Bounds along a uniform stretch of C₂¹⁰⁺

Two electrons move in the continuum around fixed nuclei: C(1) and C(2) are a distance R apart. In atomic units Ĥ = h₁ + h₂ + 1/r₁₂ + 36/R, with h = −∇²/2 − 6/r_C(1) − 6/r_C(2), and the last term of Ĥ is the Coulomb energy among the centres. A third electron is also added, with its own h and repulsions. The point group is D∞h, of whose rotations about the z axis only multiples of 45° are used to sort the states. Enclose the lowest singlet, triplet, doublet and quartet at R = 0.2, 0.3, 0.5, 0.8, 1.25 and 1.5, and the two-electron levels between those sizes.

Bounds are rounded outwards (lower ones down, upper ones up), with a²L rounded down and the tangents' coefficients up. Gaps come from the printed numbers.

Certified lower bounds on the lowest few levels of h are:

R | 1σg | 1σu | 2σg | 1πu
0.2 | −49.044 | −21.191 | −14.699 | −16.755
0.3 | −41.610 | −23.481 | −13.367 | −15.765
0.5 | −32.797 | −25.258 | −11.481 | −13.913
0.8 | −26.507 | −24.528 | −10.911 | −11.767
1.25 | −22.953 | −22.734 | −10.945 | −9.638
1.5 | −22.044 | −21.985 | −10.301 | −8.821

The electrons' repulsion is positive, so filling those levels gives a lower bound, called bare. Bazley's bound restores part of the repulsion, by the Cauchy–Schwarz inequality 1/r₁₂ ≥ (Q r₁₂ Q)⁻¹ on a set Q of orbital pairs. Correlated Gaussians give the upper bound. If that lies below Bazley's bound ρ on the next level of the same symmetry (or a later one, if several are treated together), their residual, weighted by the inverse kinetic energy, gives a third lower bound (Temple and Lehmann). The lowest singlet has no node and so is totally symmetric, while for other spins the lower bounds are taken over every symmetry and Gaussians are tried in the likeliest. The leading configurations' weights are uncertified. These first tables omit the Coulomb energy among the centres, and give in brackets the gap to the upper bound as a share of the trial function's mean electron repulsion W.

R | lowest singlet found | W | bare | Bazley | ρ | best enclosure
0.2 | ¹Σg⁺ (1σg)² over 99% | 4.768 | −98.088 | −93.537 (6.9%) | −55.93 (above two levels) | [−93.2077887, −93.2077794] (0.00020%)
0.3 | ¹Σg⁺ (1σg)² over 99% | 3.969 | −83.220 | −79.442 (7.5%) | −53.2 | [−79.1450702, −79.1450519] (0.00046%)
0.5 | ¹Σg⁺ (1σg)² 99% | 2.943 | −65.594 | −62.708 (6.5%) | −47.88 | [−62.5158603, −62.5158169] (0.0015%)
0.8 | ¹Σg⁺ (1σg)² 93%, (1σu)² 6% | 1.854 | −53.014 | −50.946 (4.6%) | −35.64 (above two levels) | [−50.860082, −50.860062] (0.0011%)
1.25 | ¹Σg⁺ (1σg)² 58%, (1σu)² 41% | 0.833 | −45.906 | −44.893 (4.5%) | −42.45 | [−44.8560001, −44.8559076] (0.011%)
1.5 | ¹Σg⁺ (1σg)² 52%, (1σu)² 47% | 0.675 | −44.088 | −43.357 (0.58%) | −40.83 | [−43.3531260, −43.3530851] (0.0061%)

R | lowest triplet found | W | bare | Bazley | ρ | best enclosure
0.2 | ³Σu⁺ 1σg 1σu over 99% | 2.598 | −70.235 | −67.634 (1.7%) | −56.61 | [−67.589838, −67.589645] (0.0074%)
0.3 | ³Σu⁺ 1σg 1σu over 99% | 2.431 | −65.091 | −62.679 (2.1%) | −49.55 | [−62.6280481, −62.6279680] (0.0033%)
0.5 | ³Σu⁺ 1σg 1σu over 99% | 1.907 | −58.055 | −56.161 (2.2%) | −40.77 | [−56.1197604, −56.1197293] (0.0016%)
0.8 | ³Σu⁺ 1σg 1σu over 99% | 1.296 | −51.035 | −49.740 (0.97%) | −34.11 | [−49.7273989, −49.7273815] (0.0013%)
1.25 | ³Σu⁺ 1σg 1σu over 99% | 0.816 | −45.687 | −44.871 (4.3%) | −32.43 | [−44.8360652, −44.8360080] (0.0070%)
1.5 | ³Σu⁺ 1σg 1σu over 99% | 0.674 | −44.029 | −43.355 (0.51%) | −31.17 | [−43.3516139, −43.3515804] (0.0050%)

R | lowest doublet found | W | bare | Bazley | ρ | best enclosure
0.2 | ²Σu⁺ | 10.156 | −119.279 | −109.198 (4.8%) | −99.88 | [−108.71479, −108.70687] (0.078%)
0.3 | ²Σu⁺ | 9.359 | −106.701 | −97.554 (5.7%) | −86.17 | [−97.02670, −97.02319] (0.038%)
0.5 | ²Σu⁺ | 7.687 | −90.852 | −83.377 (5.8%) | −69.55 | [−82.93565, −82.93401] (0.021%)
0.8 | ²Σu⁺ | 6.047 | −77.542 | −71.677 (5.8%) | −57.5 | [−71.32651, −71.32538] (0.019%)
1.25 | ²Σu⁺ | 5.029 | −68.640 | −63.815 (8.2%) | −53.03 | [−63.552, −63.402396] (3.0%)
1.5 | ²Σu⁺ | 4.765 | −66.073 | −61.534 (8.1%) | −51.21 | [−61.454, −61.146127] (6.5%)

R | lowest quartet found | W | bare | Bazley | ρ | best enclosure
0.2 | ⁴Πg | 6.551 | −86.990 | −80.286 (1.4%) | −73.21 | [−80.2439, −80.1913] (0.80%)
0.3 | ⁴Πg | 6.173 | −80.856 | −74.620 (2.3%) | −68.06 | [−74.5094, −74.4780] (0.51%)
0.5 | ⁴Πg | 5.169 | −71.968 | −66.753 (2.2%) | −61.14 | [−66.6584, −66.6367] (0.42%)
0.8 | ⁴Πg | 3.993 | −62.802 | −58.773 (1.8%) | −54.24 | [−58.7211, −58.7016] (0.49%)
1.25 | ⁴Σu⁺ | 3.330 | −56.632 | −53.286 (2.6%) | −51.21 | [−53.20790, −53.19854] (0.28%)
1.5 | ⁴Σu⁺ | 2.933 | −54.330 | −51.385 (1.5%) | −49.29 | [−51.34977, −51.34247] (0.25%)

The other symmetries are above −57.724 at R = 0.8 and above −52.323 at 1.25, so ⁴Πg and ⁴Σu⁺ cross between those sizes.

R | triplet − singlet with Bazley's bounds | with the best
0.2 | [25.5737794, 25.947355] | [25.6179414, 25.6181437]
0.3 | [16.4660519, 16.8140320] | [16.5170038, 16.5171022]
0.5 | [6.3548169, 6.5882707] | [6.3960565, 6.3961310]
0.8 | [1.120062, 1.2186185] | [1.1326631, 1.1327005]
1.25 | [−0.0150924, 0.0569920] | [0.0198424, 0.0199921]
1.5 | [−0.0019149, 0.0054196] | [0.0014712, 0.0015456]

Scaling lengths by R turns R²Ĥ into a kinetic energy plus R times a fixed potential, so for the total energy R²E is concave. At each size a, adding the centres' unrounded energy gives totals L ≤ E ≤ U. Chords of a²L bound R²E from below, and the trial function, of kinetic energy T, gives the tangent a²T + a(U − T)R from above. U is raised by 0.0001, which covers the rounding of T for R ≥ a/2.

a | singlet [L, U] | T | a²L | tangent | halfway to the next size
0.2 | [86.7922, 86.7924] | 59.0899 | 3.4716 | 2.3636 + 5.5405R | E(0.25) ∈ [57.1, 59.8]
0.3 | [40.8549, 40.8551] | 44.5649 | 3.6769 | 4.0109 − 1.1129R | E(0.4) ∈ [18.8, 22.2]
0.5 | [9.4841, 9.4843] | 33.0260 | 2.3710 | 8.2565 − 11.7708R | E(0.65) ∈ [−1.7, 1.5]
0.8 | [−5.8601, −5.8599] | 31.7003 | −3.7505 | 20.2882 − 30.0481R | E(1.025) ∈ [−13.8, −10.0]
1.25 | [−16.0561, −16.0558] | 35.6846 | −25.0877 | 55.7572 − 64.6755R | E(1.375) ∈ [−18.16, −17.54]
1.5 | [−19.3532, −19.3529] | 35.9232 | −43.5447 | 80.8272 − 82.9141R | —

a | triplet [L, U] | T | a²L | tangent | halfway to the next size
0.2 | [112.4101, 112.4105] | 54.9221 | 4.4964 | 2.1969 + 11.4977R | E(0.25) ∈ [77.2, 81.0]
0.3 | [57.3719, 57.3722] | 50.5785 | 5.1634 | 4.5521 + 2.0382R | E(0.4) ∈ [28.5, 33.2]
0.5 | [15.8802, 15.8804] | 42.5088 | 3.9700 | 10.6272 − 13.3142R | E(0.65) ∈ [1.1, 4.7]
0.8 | [−4.7274, −4.7272] | 36.8963 | −3.0256 | 23.6137 − 33.2988R | E(1.025) ∈ [−13.4, −10.0]
1.25 | [−16.0361, −16.0359] | 35.9170 | −25.0565 | 56.1204 − 64.9411R | E(1.375) ∈ [−18.15, −17.54]
1.5 | [−19.3517, −19.3514] | 35.9453 | −43.5414 | 80.8770 − 82.9450R | —